Diamagnetism and the Landau bound combined

(a) A particle in the plane has H = Π² + V, where Π = p − A and ħ = 2m = 1. The field curl A is B = 6r + 1, and V = r⁴ + 3r². Enclose its lowest energy E₀ over all angular momenta.
(b) As in (a), with B = 6r + 2.
(c) As in (a), with B = 6r + 4.

Bounds are rounded outwards (lower ones down, upper ones up). Gaps and percentages come from the rounded numbers as printed.

(a) As [Π₁, Π₂] = iB, Π² − B is a square. By the diamagnetic inequality also Π² ≥ div W − W² for any radial field W, with div W = W′ + W/r. Mixing them in shares θ and 1 − θ gives H ≥ U = V + θB + (1 − θ)(div W − W²).

θ = 1 has U = r⁴ + 3r² + 6r + 1, and so E₀ ≥ 1.

θ = 0 with W = 2r has
  U = r⁴ + 3r² + (4 − 4r²) = r⁴ − r² + 4
  U − 15/4 = r⁴ − r² + 1/4 = (r² − 1/2)² ≥ 0
so E₀ ≥ 15/4 = 3.75.

θ = 1/2 with W = 13r/4 + 1/4 has
  U = r⁴ + 3r² + (1/2)(6r + 1) + (1/2)(−169r²/16 − 13r/8 + 103/16 + 1/(4r)) = r⁴ − 73r²/32 + 35r/16 + 119/32 + 1/(8r)
  r(U − 9/2) = r⁵ − 73r³/32 + 35r²/16 − 25r/32 + 1/8 = (r − 2/3)²[(r − 1/3)²(r + 2) + 79r/288 + 17/288] + 43r²/864 + 13r/864 ≥ 0
so E₀ ≥ 9/2 = 4.5.

Upper bound. Take A azimuthal, of size 2r² + r/2. Radial states see the potential 5r⁴ + 2r³ + 13r²/4. The state ψ = e^(−a²r²/2) has ⟨rⁿ⁺²⟩/⟨rⁿ⟩ = (n + 2)/(2a²) and ⟨r⟩ = √π/(2a), and kinetic energy a². So ⟨H⟩ = a² + 10/a⁴ + 3√π/(2a³) + 13/(4a²), which has a minimum near a = 1.84, and a = 9/5 gives E₀ ≤ 81/25 + 6250/6561 + 125√π/486 + 325/324 < 5.652.

So 4.500 ≤ E₀ ≤ 5.652, a gap of 25% of ⟨Π²⟩ (4.54). Numerically (uncertified) E₀ ≈ 5.6125. On the same scale the lower bounds 1.000, 3.750 and 4.500 miss it by 102%, 41% and 25%, and the upper by 0.87%.

(b) θ = 1 has U = r⁴ + 3r² + 6r + 2, and so E₀ ≥ 2.

θ = 0 with W = 2r has
  U = r⁴ + 3r² + (4 − 4r²) = r⁴ − r² + 4
  U − 15/4 = r⁴ − r² + 1/4 = (r² − 1/2)² ≥ 0
so E₀ ≥ 15/4 = 3.75.

θ = 2/3 with W = 17r/4 + 3/8 has
  U = r⁴ + 3r² + (2/3)(6r + 2) + (1/3)(−289r²/16 − 51r/16 + 535/64 + 3/(8r)) = r⁴ − 145r²/48 + 47r/16 + 791/192 + 1/(8r)
  r(U − 81/16) = r⁵ − 145r³/48 + 47r²/16 − 181r/192 + 1/8 = (r − 5/6)²[(625/512)(r − 48/125)² + r³ + 685r²/1536] + 203r²/5400 + r/120 ≥ 0
so E₀ ≥ 81/16 > 5.06.

Upper bound. Take A azimuthal, of size 2r² + r. Radial states see the potential 5r⁴ + 4r³ + 4r². The state ψ = e^(−a²r²/2) has ⟨rⁿ⁺²⟩/⟨rⁿ⟩ = (n + 2)/(2a²) and ⟨r⟩ = √π/(2a), and kinetic energy a². So ⟨H⟩ = a² + 10/a⁴ + 3√π/a³ + 4/a², which has a minimum near a = 1.92, and a = 2 gives E₀ ≤ 4 + 5/8 + 3√π/8 + 1 = 45/8 + 3√π/8 < 6.29.

So 5.06 ≤ E₀ ≤ 6.29, a gap of 23% of ⟨Π²⟩ (5.26). Numerically (uncertified) E₀ ≈ 6.230. On the same scale the lower bounds 2.00, 3.75 and 5.06 miss it by 80%, 47% and 22%, and the upper by 1.1%.

(c) θ = 1 has U = r⁴ + 3r² + 6r + 4, and so E₀ ≥ 4.

θ = 0 with W = 2r has
  U = r⁴ + 3r² + (4 − 4r²) = r⁴ − r² + 4
  U − 15/4 = r⁴ − r² + 1/4 = (r² − 1/2)² ≥ 0
so E₀ ≥ 15/4 = 3.75.

θ = 3/4 with W = 5r + 1/3 has
  U = r⁴ + 3r² + (3/4)(6r + 4) + (1/4)(−25r² − 10r/3 + 89/9 + 1/(3r)) = r⁴ − 13r²/4 + 11r/3 + 197/36 + 1/(12r)
  r(U − 77/12) = r⁵ − 13r³/4 + 11r²/3 − 17r/18 + 1/12 = (r − 1)²[(49/27)(r − 3/14)² + r³ + 5r²/27] + 19r³/36 + r²/36 ≥ 0
so E₀ ≥ 77/12 > 6.416.

Upper bound. Take A azimuthal, of size 2r² + 2r. Radial states see the potential 5r⁴ + 8r³ + 7r². The state ψ = e^(−a²r²/2) has ⟨rⁿ⁺²⟩/⟨rⁿ⟩ = (n + 2)/(2a²) and ⟨r⟩ = √π/(2a), and kinetic energy a². So ⟨H⟩ = a² + 10/a⁴ + 6√π/a³ + 7/a², which has a minimum near a = 2.09, and a = 13/6 gives E₀ ≤ 169/36 + 12960/28561 + 1296√π/2197 + 252/169 < 7.685.

So 6.416 ≤ E₀ ≤ 7.685, a gap of 19% of ⟨Π²⟩ (6.84). Numerically (uncertified) E₀ ≈ 7.6373. On the same scale the lower bounds 4.000, 3.750 and 6.416 miss it by 53%, 57% and 18%, and the upper by 0.70%.